Bose–Hubbard model on the fishbone chain at filling 1

Each site of the infinite fishbone chain (a backbone of A sites, each with two B sites hanging from it) holds any number of bosons, n = b†b. An A site (1/3 of all) has 2 backbone bonds and 2 side bonds, and a B site has 1 side bond.
H = −Σ_backbone K_ij − 3 Σ_side K_ij + Σ u_i, with K_ij = b_i†b_j + h.c. and u = 20n(n − 1).
Bound e, the lowest energy per site at mean density ⟨n⟩ = 1.

Bounds and percentage ranges are rounded outwards (lower ends down, upper ends up). Gaps and other percentages come from the printed numbers.

Anderson's bound writes H as a sum of overlapping cluster Hamiltonians h, each at least its lowest level. A chemical potential handles the density: replacing u by v = u − 20n shifts e by −20. Each h conserves N = Σ n, so small N can be diagonalized (levels at or near the minimum are rounded down, to certified floors). For the tail of large N, h is bounded by a sum of one-site floors, since ±K_ij ≤ n_i + n_j.
A backbone bond has h = −K₁₂ + (1/8)(v₁ + v₂). On |1, 1⟩, |2, 0⟩ (symmetrized) it is [−5, −2; −2, 0]. For N = 0…2 the lowest levels are 0, −3.5, −5.70157. For whole n the floor is 2.5n² − 6n ≥ 1.5n − 5 on each end, so h ≥ 1.5N − 10, which is at least −5.5 from N = 3 on.
A side bond, from A to B, has h = −3K₁₂ + (3/8)v₁ + v₂. On |0, 2⟩, |1, 1⟩, |2, 0⟩ it is [0, −3√2, 0; −3√2, −55/2, −3√2; 0, −3√2, 0]. For N = 0…3 the lowest levels are 0, −20.6827, −28.75209, −22.9708. For whole n the floor is 7.5n² − 18n ≥ 20n − 46.5 on A and 20n² − 43n ≥ 20n − 46 on B, so h ≥ 20N − 92.5, which is at least −12.5 from N = 4 on.
So e ≥ 20 + 1/3 × (−5.70157) + 2/3 × (−28.75209) ≥ −1.0686.

For the star of bonds around an A site, let h be 0.98u − 17.3n at the centre, plus the mean of 0.02u − 0.5n − K over its 2 backbone neighbours, plus the mean of 2u − 35.6n − 6K over its 2 side neighbours. For N = 0…8 the lowest levels are 0, −21.8109, −40.2246, −54.7223, −55.0547, −55.32025, −55.2834, −55.132, −54.7155, and none is below −54.1541 from there to N = 19. For whole n the floor is 19.6n² − 43.9n ≥ 2.1n − 26.4 on the centre, 0.2n² − 0.95n ≥ 2.1n − 11.6 on each of 2 tips and 20n² − 40.8n ≥ 2.1n − 22.9 on each of 2 tips, so h ≥ 2.1N − 95.4, which is at least −53.4 from N = 20 on. The stars add up to H with u replaced by u − 17.8n, so e ≥ 17.8 + 1/3 × (−55.32025) ≥ −0.6401.

Trial states bound e from above. The best Gutzwiller product of one-site states that was found has n = 1. On-site energy 0 and hopping 0 give e ≤ 0.0000. Products of clusters of 2 and 1 sites, holding 1/2 of the side bonds, give −0.2935. A pair gas starts from n = 1 everywhere, with energy 0. Exciting a bond to (|2, 0⟩ + |0, 2⟩)/√2 costs Δ = 40, with matrix element τ = 2 and 6 on backbone and side bonds. Let ψ be the square root of a distribution that excites disjoint bonds with weight y² each, y = 0.046 and 0.14. As ψ ≥ 0 and no off-diagonal element of H is positive, other hops can be dropped, and a bond that is excited with probability w adds at most w(Δ − 2τ/y). The monomer–dimer recursion gives w ≥ 0.0019479 and 0.018787. With 1/3 and 2/3 bonds per site that adds at most −0.6030, so e ≤ −0.6030. Matrix-product states of bond dimension 2, 4, 8 and 12 give −0.3242, −0.6265, −0.6270 and −0.6270.

In the table, a cluster's bonds first have equal weights within a class, each with its share of its ends. Then each u, n and bond gets its own weight. The chemical potential is optimized for every entry. Sectors up to the listed N (lower for a row's smaller clusters) are certified one by one, on symmetric states, which hold the lowest level by Perron–Frobenius. A double star is a bond and every bond that touches it. An asterisk means that the tail's floor is reached, so a higher N could do better. Gaps from the reweighted bounds to −0.6270 are relative to T = 1.24, the size of the hopping energy in the matrix-product state.
clusters | sites | N ≤ | states in the largest sector | e ≥ (equal) | e ≥ (reweighted) | gap | seconds
bonds | 2, 2 | 24 | 25 | −1.0686 | −1.0353 | 33% | 0.2
stars | 5 | 21 | 3718 | −0.6692 | −0.6401 | 1.1% | 2
sections 2 sites long | 6 | 12 | 1058 | −0.6621 | −0.6621 | 2.8% | 0.2
double stars | 8, 5 | 19 | 108966 | −0.6626 | −0.6351* | 0.65% | 63
sections 3 sites long | 9 | 17 | 112760 | −0.6443 | −0.6316 | 0.37% | 62

Once averaged over the lattice's symmetries, a state has the same ⟨n⟩, ⟨u⟩ and ⟨K⟩ throughout each class, and reweighting exploits that. The optimum of the equally weighted sections 3 sites long has these uncertified averages:
part | averages | its best share of the class's u or K
α: 2 A sites of degree 3 | ⟨n⟩ = 1.00, ⟨u⟩ = 1.05 | 0.09
β: 4 B sites of degree 1 | ⟨n⟩ = 1.00, ⟨u⟩ = 0.45 | 0.07
γ: 1 A site of degree 4 | ⟨n⟩ = 1.00, ⟨u⟩ = 1.02 | 0.91
δ: 2 B sites of degree 1 | ⟨n⟩ = 1.00, ⟨u⟩ = 0.39 | 0.93
4 side bonds α–β | ⟨K⟩ = 0.60 | 0.08
2 backbone bonds α–γ | ⟨K⟩ = 0.31 | 1.00
2 side bonds γ–δ | ⟨K⟩ = 0.56 | 0.92
After reweighting, ⟨u⟩ = 1.00 on A sites, ⟨u⟩ = 0.44 on B sites, ⟨K⟩ = 0.59 on side bonds and ⟨K⟩ = 0.25 on backbone bonds. Leaving the weights of n, of u or of the bonds unoptimized gives −0.6417, −0.6434 or −0.6422. With all weights free, also making equivalent sites agree on every P(n) up to n = 4 adds nothing visible. At the reweighted optimum (−0.6316) the 9-site cluster has N = 9. Thus −0.6316 ≤ e ≤ −0.6270, and the Gutzwiller bound is too high by 50% to 51% of T.

With the hopping scaled by s, using reweighted stars:
s | e ≥ | Gutzwiller e ≤ | its largest |⟨b⟩|
1/4 | −0.0398 | 0.0000 | 0
1/2 | −0.1595 | 0.0000 | 0
3/4 | −0.3596 | 0.0000 | 0
5/4 | −1.0004 | 0.0000 | 0
3/2 | −1.4396 | −0.1067 | 0.54
2 | −2.5453 | −0.9000 | 0.78
As e is concave in s, the true hopping energy at s = 1 is at least (−1.0004 + 0.627)/0.25 = −1.4936 and at most (−0.627 + 0.3596)/0.25 = −1.0696.